The lowest band of an electron near a hard edge in a stepped magnetic field

H = −∂²/∂x² + (−i∂/∂y − A(x))² acts in the continuum half-plane, with ψ = 0 at x = 0. The field B = A′ is 2 for 0 < x < 0.5, 0 for 0.5 < x < 2 and 1 for x > 2, and A(0) = 0. Enclose E, the bottom of the spectrum.

Bounds are rounded outwards (lower ones down, upper ones up), and the least values of G and the parabolas' minima are rounded down. Gaps come from the printed numbers.

Here A = 2x, 1 and x − 1 in turn. For ψ = e^(iky)f(x), the potential for f is (A − k)², with lowest level E(k). The commutator of the two velocities gives H ≥ B ≥ 0. Keeping some kinetic energy, H ≥ −0.5775∂²/∂x² + 0.65B, a potential with steps 1.3, 0 and 0.65 whose spectrum starts above 0.573.

From above, take f = 4x − x² on 0 < x < 4, and 0 elsewhere.
x | ∫f² | ∫f′² | ∫Af² | ∫A²f²
0 to 0.5 | 263/480 | 37/6 | 389/960 | 1079/3360
0.5 to 2 | 2643/160 | 9/2 | 2643/160 | 2643/160
2 to 4 | 256/15 | 32/3 | 416/15 | 5056/105
The best k is ⟨A⟩ ≈ 1.30832, with energy 0.6250 + 1.9041 − 1.7117, so E ≤ 0.818.

At k = 1.3, for any continuous F, expanding ∫(f′ + Ff)² ≥ 0 bounds E(k) by the least of G = F′ − F² + (A − 1.3)².
x | F | G | least
0 to 0.25 | −2 + 2.84x | 0.53 + 6.16x − 4.0656x² | 0.530
0.25 to 0.5 | −1.68 + 1.56x | 0.4276 + 0.0416x + 1.5664x² | 0.535
0.5 to 0.75 | −1.52 + 1.24x | −0.9804 + 3.7696x − 1.5376x² | 0.520
0.75 to 1 | −1.19 + 0.8x | −0.5261 + 1.904x − 0.64x² | 0.541
1 to 1.25 | −0.99 + 0.6x | −0.2901 + 1.188x − 0.36x² | 0.537
1.25 to 1.5 | −0.89 + 0.52x | −0.1821 + 0.9256x − 0.2704x² | 0.552
1.5 to 1.75 | −0.83 + 0.48x | −0.1189 + 0.7968x − 0.2304x² | 0.557
1.75 to 2 | −0.83 + 0.48x | −0.1189 + 0.7968x − 0.2304x² | 0.553
2 to 2.25 | −1.07 + 0.6x | 4.7451 − 3.316x + 0.64x² | 0.524
2.25 to 2.5 | −1.34 + 0.72x | 4.2144 − 2.6704x + 0.4816x² | 0.548
2.5 to 2.75 | −1.44 + 0.76x | 3.9764 − 2.4112x + 0.4224x² | 0.540
2.75 to 3 | −1.44 + 0.76x | 3.9764 − 2.4112x + 0.4224x² | 0.535
3 to 3.25 | −1.44 + 0.76x | 3.9764 − 2.4112x + 0.4224x² | 0.544
3.25 to 3.5 | −1.18 + 0.68x | 4.5776 − 2.9952x + 0.5376x² | 0.521
above 3.5 | −2.3 + x | 1 | 1.000
So E(1.3) ≥ 0.520, against an uncertified estimate of 0.724. That is weaker than the commutator bound.

Outside −2.5 ≤ k ≤ 3.5, |A − k| ≥ 2.5 for 0 ≤ x ≤ 2. Any zero of A − k then has 2.5 magnetic lengths of uniform field on each side. Cut out with Neumann ends, that oscillator starts above 0.98|B|, and the potential is higher everywhere else, so E(k) ≥ 0.98. In between, E(k) − k² is a minimum of functions linear in k, so it's concave and lies above its chords. Fine step potentials bound E(k) at each node:
k | E(k) ≥ | parabola below E back to the last node (rounded) | its minimum
−2.5 | 13.501 | – | –
1 | 0.785 | k² − 2.1331k + 1.9181 | 0.785 at 1
1.3 | 0.723 | k² − 2.5067k + 2.2917 | 0.720 at 1.25
1.5 | 0.742 | k² − 2.7050k + 2.5495 | 0.720 at 1.35
2 | 0.884 | k² − 3.2160k + 3.3160 | 0.730 at 1.61
2.7 | 0.989 | k² − 4.5500k + 5.9840 | 0.808 at 2.28
3.5 | 0.999 | k² − 6.18750k + 10.40525 | 0.833 at 3.09
The weakest stretch, 1.3 to 1.5, gives E ≥ 0.720.

Finite elements at k = 1.308 give E ≤ 0.723804. Adding nodes where the bound is weakest, with each E(k) bounded to five places:
nodes | weakest k | lower | gap/max abs(B) | seconds
2 | 1.54 | −2.9 | 1.8 | 0.5
4 | 2.71 | 0.37 | 0.18 | 0.9
7 | 1.35 | 0.7210 | 0.0014 | 1
11 | 1.29 | 0.723757 | 2.4e-5 | 2
With 11 nodes, the parabolas stay above the unrounded upper bound outside [1.24, 1.32], so any minimizing k lies there.

At k = 1.308, ⟨x⟩ ≈ 2.01, ⟨(A − k)²⟩ ≈ 0.208 and E″ ≈ 1.1, and the regions hold 0.0121, 0.4888 and 0.4991 of the state (uncertified). The band dips at least 0.276 below the bulk Landau level 1.